Lower bounds from smaller clusters, for a negative biexciton with hole masses 10 and 3 and electron masses 3, 3 and 1

Five point charges move in continuous three-dimensional space, with H = Σ pᵢ²/2mᵢ + Σᵢ<ⱼ qᵢqⱼ/rᵢⱼ and ħ = 1. Particles 1 to 5 have charges +1, +1, −1, −1, −1 and masses 10, 3, 3, 3, 1. E is the bottom of the spectrum, at zero total momentum, with identical particles symmetric in space. Labels such as 13 name groups of particles. Bound E by splitting H.

Bounds are rounded outwards (lower ones down, upper ones up), with each ν in the sums over pairs rounded down. Gaps, and percentages of them, come from the printed numbers.

If H is split into pieces, E is at least the sum of their ground energies. An attraction −g/r with kinetic energy νk²/2, where the momentum k is conjugate to the separation, has the ground energy −g²/(2ν). An isolated pair has ν = 1/mᵢ + 1/mⱼ:
attracting pairs | g | ν | energy alone
13, 14 | 1 | 13/30 | −15/13
15 | 1 | 1.1 | −5/11
23, 24 | 1 | 2/3 | −0.75
25 | 1 | 4/3 | −0.375

Drop the repulsions (12, 34, 35, 45) and divide each particle's kinetic energy equally among its attractions. Rounded down, the pairs get ν₁₃ = ν₁₄ = 0.2; ν₁₅ = 8/15; ν₂₃ = ν₂₄ = 5/18; ν₂₅ = 11/18, so E ≥ −½[2 × 1/0.2 + 1/(8/15) + 2 × 1/(5/18) + 1/(11/18)] ≥ −10.3557. Better, particle 1 gives 0.5 to 13 and 0.5 to 14; 2 gives 0.5 to 23 and 0.5 to 24; 3 gives 0.67 to 13 and 0.33 to 23; 4 gives 0.67 to 14 and 0.33 to 24; 5 gives 0.5 to 15 and 0.5 to 25. Then ν₁₃ = ν₁₄ = 0.2733; ν₁₅ = ν₂₅ = 0.5; ν₂₃ = ν₂₄ = 0.2766, and E ≥ −½[2 × 1/0.2733 + 2 × 1/0.5 + 2 × 1/0.2766] ≥ −9.2744.

At zero total momentum p₁ can be eliminated, and any combination Σcₙpₙ with cⱼ − cᵢ = 1 (and c₁ = 0) is conjugate to the separation of i and j. A semidefinite program picks
k₁₃ = 0.39p₂ + p₃ + 0.2p₄ + 0.23p₅, ν₁₃ = 0.338
k₁₄ = 0.39p₂ + 0.2p₃ + p₄ + 0.23p₅, ν₁₄ = 0.338
k₁₅ = 0.13p₂ + 0.07p₃ + 0.07p₄ + p₅, ν₁₅ = 0.631
k₂₃ = −0.59p₂ + 0.41p₃ − 0.12p₄ − 0.14p₅, ν₂₃ = 0.413
k₂₄ = −0.59p₂ − 0.12p₃ + 0.41p₄ − 0.14p₅, ν₂₄ = 0.413
k₂₅ = −0.21p₂ − 0.04p₃ − 0.04p₄ + 0.79p₅, ν₂₅ = 0.665
To three decimals, Σνk² is 0.43p₂² + 0.431p₃² + 0.431p₄² + 1.098p₅² + 0.198p₂·p₃ + 0.198p₂·p₄ + 0.201p₂·p₅ + 0.197p₃·p₄ + 0.199p₃·p₅ + 0.199p₄·p₅, and twice the kinetic energy is 0.433p₂² + 0.433p₃² + 0.433p₄² + 1.1p₅² + 0.2p₂·p₃ + 0.2p₂·p₄ + 0.2p₂·p₅ + 0.2p₃·p₄ + 0.2p₃·p₅ + 0.2p₄·p₅. Unrounded, the latter minus the former is positive semidefinite. So E ≥ −½[2 × 1/0.338 + 1/0.631 + 2 × 1/0.413 + 1/0.665] ≥ −6.9242.

A triple can also keep part of a repulsion. Each takes a positive part of the kinetic form, which fixes its three ν (rounded here, with their shares of the isolated values; the rest of each is spent in triples that lack that pair). Its energy is at least inf (hφ)/φ for its Hamiltonian h and any φ > 0 (Barta). Here log φ is a polynomial of 255 terms in compactified distances, and Bernstein expansions verify the infimum. With optimized shares:
134: potential −0.47/r₁₃ − 0.47/r₁₄ + 0.53/r₃₄, with ν₁₃ = 0.1764 (41%), ν₁₄ = 0.1764 (41%), ν₃₄ = 0.0554 (8.3%). Its pair 13 alone would have −0.6261, and the triple is above −0.63241.
135 (and likewise 145): potential −0.22/r₁₃ − 0.435/r₁₅ + 0.47/r₃₅, with ν₁₃ = 0.08345 (19%), ν₁₅ = 0.32625 (30%), ν₃₅ = 0.09138 (6.9%). Its pair 13 alone would have −0.2900, and the triple is above −0.29150.
234: potential −0.39/r₂₃ − 0.39/r₂₄ + 0.47/r₃₄, with ν₂₃ = 0.2249 (34%), ν₂₄ = 0.2249 (34%), ν₃₄ = 0.0034 (0.51%). Its pair 23 alone would have −0.3382, and the triple is above −0.34008.
235 (and likewise 245): potential −0.24/r₂₃ − 0.43/r₂₅ + 0.53/r₃₅, with ν₂₃ = 0.1184 (18%), ν₂₅ = 0.3800 (29%), ν₃₅ = 0.0742 (5.6%). Its pair 23 alone would have −0.2432, and the triple is above −0.24445.
123 (and likewise 124): potential −0.31/r₁₃ − 0.37/r₂₃ + 0.42/r₁₂, with ν₁₃ = 0.1495 (35%), ν₂₃ = 0.2129 (32%), ν₁₂ = 0.0056 (1.3%). Its pair 13 alone would have −0.3214, and the triple is above −0.32507.
125: potential −0.13/r₁₅ − 0.14/r₂₅ + 0.16/r₁₂, with ν₁₅ = 0.1357 (12%), ν₂₅ = 0.1490 (11%), ν₁₂ = 0.0003 (0.069%). Its pair 25 alone would have −0.06577, and the triple is above −0.06665.
So E ≥ −0.63241 − 2 × 0.29150 − 0.34008 − 2 × 0.24445 − 2 × 0.32507 − 0.06665 ≥ −2.7612.

From above, 300 correlated Gaussians give E ≤ −1.9744, in ball arithmetic. Relative to that energy:
pieces | E ≥ | gap | seconds
pairs, equal shares | −10.3557 | 424% | –
pairs, tuned shares | −9.2744 | 370% | –
pairs, mixed momenta | −6.9242 | 251% | 0.04
triples | −2.7612 | 40% | 150
Thus −2.7612 ≤ E ≤ −1.9744, from the row for triples. Triples close 84% of the gap that pairs leave.

The rest is uncertified. The triples' own trial energies add up to −2.7395, so up to about 2.8% of their gap comes from bounding them, and the rest from the splitting. With the repulsions dropped, the best triples would give about −6.66. In the Gaussian state the repulsion is 0.854 (12), 0.866 (34) and 0.0109 (35, 45), or 35% of the pairs' gap of 4.9498. Each triple's mean in that state exceeds its bound. The last column is the loss, relative to |E|, of the best splitting without that triple and its copies.
triple | mean | excess, over all copies | loss without it
134 | −0.55337 | 0.07904 | 18%
135 (×2) | −0.22482 | 0.13336 | 16%
234 | −0.22946 | 0.11062 | 9.4%
235 (×2) | −0.17533 | 0.13824 | 17%
123 (×2) | −0.26368 | 0.12278 | 41%
125 | 0.13608 | 0.20273 | 0.73%

The relaxations' optimal ⟨1/r⟩, beside the Gaussian state's:
pairs | coupling | pairs' optimum | triples' optimum | Gaussians
12 | +1 | dropped | 0.26 | 0.854
13, 14 | −1 | 2.96 | 1.4 | 1.66
15 | −1 | 1.58 | 0.64 | 0.00546
23, 24 | −1 | 2.42 | 0.90 | 1.18
25 | −1 | 1.50 | 0.63 | 0.00546
34 | +1 | dropped | 0.051 | 0.866
35, 45 | +1 | dropped | not resolved | 0.00546